Positive operators on three qubits: is AB + BA ≥ 0?

X, Y, Z are Pauli matrices, and a string is a product of them. Show that A and B are nonnegative, and decide whether AB + BA ≥ 0, as it would be for numbers.
  (a) A = 5 − 4Z₁ + X₂X₃; B = 6 + 4Z₂ + 2Z₂Z₃
  (b) A = 6 + 2Z₁ + 4X₂X₃; B = 5 − 4Z₂ + Z₂Z₃
  (c) A = 3 − 2Z₁ − X₂X₃; B = 4 + 3Z₂ + Z₂Z₃
  (d) A = 5 − 2Z₁ − 3X₂X₃; B = 5 + Z₂ + 4Z₂Z₃

Bounds are rounded outwards (lower ones down, upper ones up).

(a) A sum Σ aP of mutually anticommuting strings squares to Σ a², so it is at least −√(Σ a²). Splitting the terms into such groups,
  −4Z₁ + X₂X₃ ≥ −5 (term by term)
and A ≥ 0. Likewise
  4Z₂ + 2Z₂Z₃ ≥ −6 (term by term)
and B ≥ 0. If A and B commuted, that would settle it. But AB − BA = −8iY₂X₃.

Anticommuting pairs drop out of the symmetric product: AB + BA = 60 − 32Z₁Z₂ − 16Z₁Z₂Z₃ − 48Z₁ − 4Y₂Y₃ + 12X₂X₃ + 40Z₂ + 20Z₂Z₃. The question is whether M = AB + BA = 60 + 4H is nonnegative, where H = −8Z₁Z₂ − 4Z₁Z₂Z₃ − 12Z₁ − Y₂Y₃ + 3X₂X₃ + 10Z₂ + 5Z₂Z₃.

Take the state (unnormalized, with Z = 1 on ↑):
  |↑↑↓⟩ − 2|↑↓↑⟩ on sites 1, 2 and 3, with ⟨Z₁⟩ = 1, ⟨Z₂⟩ = ⟨Z₁Z₂⟩ = −3/5, ⟨X₂X₃⟩ = ⟨Y₂Y₃⟩ = −4/5, ⟨Z₂Z₃⟩ = ⟨Z₁Z₂Z₃⟩ = −1
This gives ⟨H⟩ = −8·(−3/5) − 4·(−1) − 12 + 4/5 + 3·(−4/5) + 10·(−3/5) + 5·(−1) = −79/5 = −15.8. Then ⟨M⟩ = 60 + 4·(−15.8) = −3.2, so the inequality is false. M's least eigenvalue (uncertified) is about −3.314.

(b) Grouping the terms,
  2Z₁ + 4X₂X₃ ≥ −6 (term by term)
and A ≥ 0. Likewise
  −4Z₂ + Z₂Z₃ ≥ −5 (term by term)
and B ≥ 0. But AB − BA = 32iY₂X₃.

Now AB + BA = 60 − 16Z₁Z₂ + 4Z₁Z₂Z₃ + 20Z₁ − 8Y₂Y₃ + 40X₂X₃ − 48Z₂ + 12Z₂Z₃. The question is whether M = AB + BA = 60 + 4H is nonnegative, where H = −4Z₁Z₂ + Z₁Z₂Z₃ + 5Z₁ − 2Y₂Y₃ + 10X₂X₃ − 12Z₂ + 3Z₂Z₃.

Take the state:
  5|↓↑↓⟩ − 2|↓↓↑⟩ on sites 1, 2 and 3, with ⟨Z₁⟩ = ⟨Z₂Z₃⟩ = −1, ⟨Z₂⟩ = 21/29, ⟨Z₁Z₂⟩ = −21/29, ⟨X₂X₃⟩ = ⟨Y₂Y₃⟩ = −20/29, ⟨Z₁Z₂Z₃⟩ = 1
This gives ⟨H⟩ = −4·(−21/29) + 1 + 5·(−1) − 2·(−20/29) + 10·(−20/29) − 12·(21/29) + 3·(−1) = −531/29 ≤ −18.3103. Then ⟨M⟩ = 60 + 4·(−531/29) = −384/29 ≤ −13.2413, so the inequality is false. M's least eigenvalue is about −13.255.

(c) Grouping the terms,
  −2Z₁ − X₂X₃ ≥ −3 (term by term)
and A ≥ 0. Likewise
  3Z₂ + Z₂Z₃ ≥ −4 (term by term)
and B ≥ 0. But AB − BA = 6iY₂X₃.

Now AB + BA = 24 − 12Z₁Z₂ − 4Z₁Z₂Z₃ − 16Z₁ + 2Y₂Y₃ − 8X₂X₃ + 18Z₂ + 6Z₂Z₃. The question is whether M = AB + BA = 24 + 2H is nonnegative, where H = −6Z₁Z₂ − 2Z₁Z₂Z₃ − 8Z₁ + Y₂Y₃ − 4X₂X₃ + 9Z₂ + 3Z₂Z₃.

Take the state:
  2|↑↑↓⟩ + 5|↑↓↑⟩ on sites 1, 2 and 3, with ⟨Z₁⟩ = 1, ⟨Z₂⟩ = ⟨Z₁Z₂⟩ = −21/29, ⟨X₂X₃⟩ = ⟨Y₂Y₃⟩ = 20/29, ⟨Z₂Z₃⟩ = ⟨Z₁Z₂Z₃⟩ = −1
This gives ⟨H⟩ = −6·(−21/29) − 2·(−1) − 8 + 20/29 − 4·(20/29) + 9·(−21/29) + 3·(−1) = −384/29 ≤ −13.2413. Then ⟨M⟩ = 24 + 2·(−384/29) = −72/29 ≤ −2.4827, so the inequality is false. M's least eigenvalue is about −2.485.

(d) Grouping the terms,
  −2Z₁ − 3X₂X₃ ≥ −5 (term by term)
and A ≥ 0. Likewise
  Z₂ + 4Z₂Z₃ ≥ −5 (term by term)
and B ≥ 0. But AB − BA = 6iY₂X₃.

Now AB + BA = 50 − 4Z₁Z₂ − 16Z₁Z₂Z₃ − 20Z₁ + 24Y₂Y₃ − 30X₂X₃ + 10Z₂ + 40Z₂Z₃. The question is whether M = AB + BA = 50 + 2H is nonnegative, where H = −2Z₁Z₂ − 8Z₁Z₂Z₃ − 10Z₁ + 12Y₂Y₃ − 15X₂X₃ + 5Z₂ + 20Z₂Z₃.

Take the state:
  |↑↑↓⟩ + 2|↑↓↑⟩ on sites 1, 2 and 3, with ⟨Z₁⟩ = 1, ⟨Z₂⟩ = ⟨Z₁Z₂⟩ = −3/5, ⟨X₂X₃⟩ = ⟨Y₂Y₃⟩ = 4/5, ⟨Z₂Z₃⟩ = ⟨Z₁Z₂Z₃⟩ = −1
This gives ⟨H⟩ = −2·(−3/5) − 8·(−1) − 10 + 12·(4/5) − 15·(4/5) + 5·(−3/5) + 20·(−1) = −131/5 = −26.2. Then ⟨M⟩ = 50 + 2·(−26.2) = −2.4, so the inequality is false. M's least eigenvalue is about −2.485.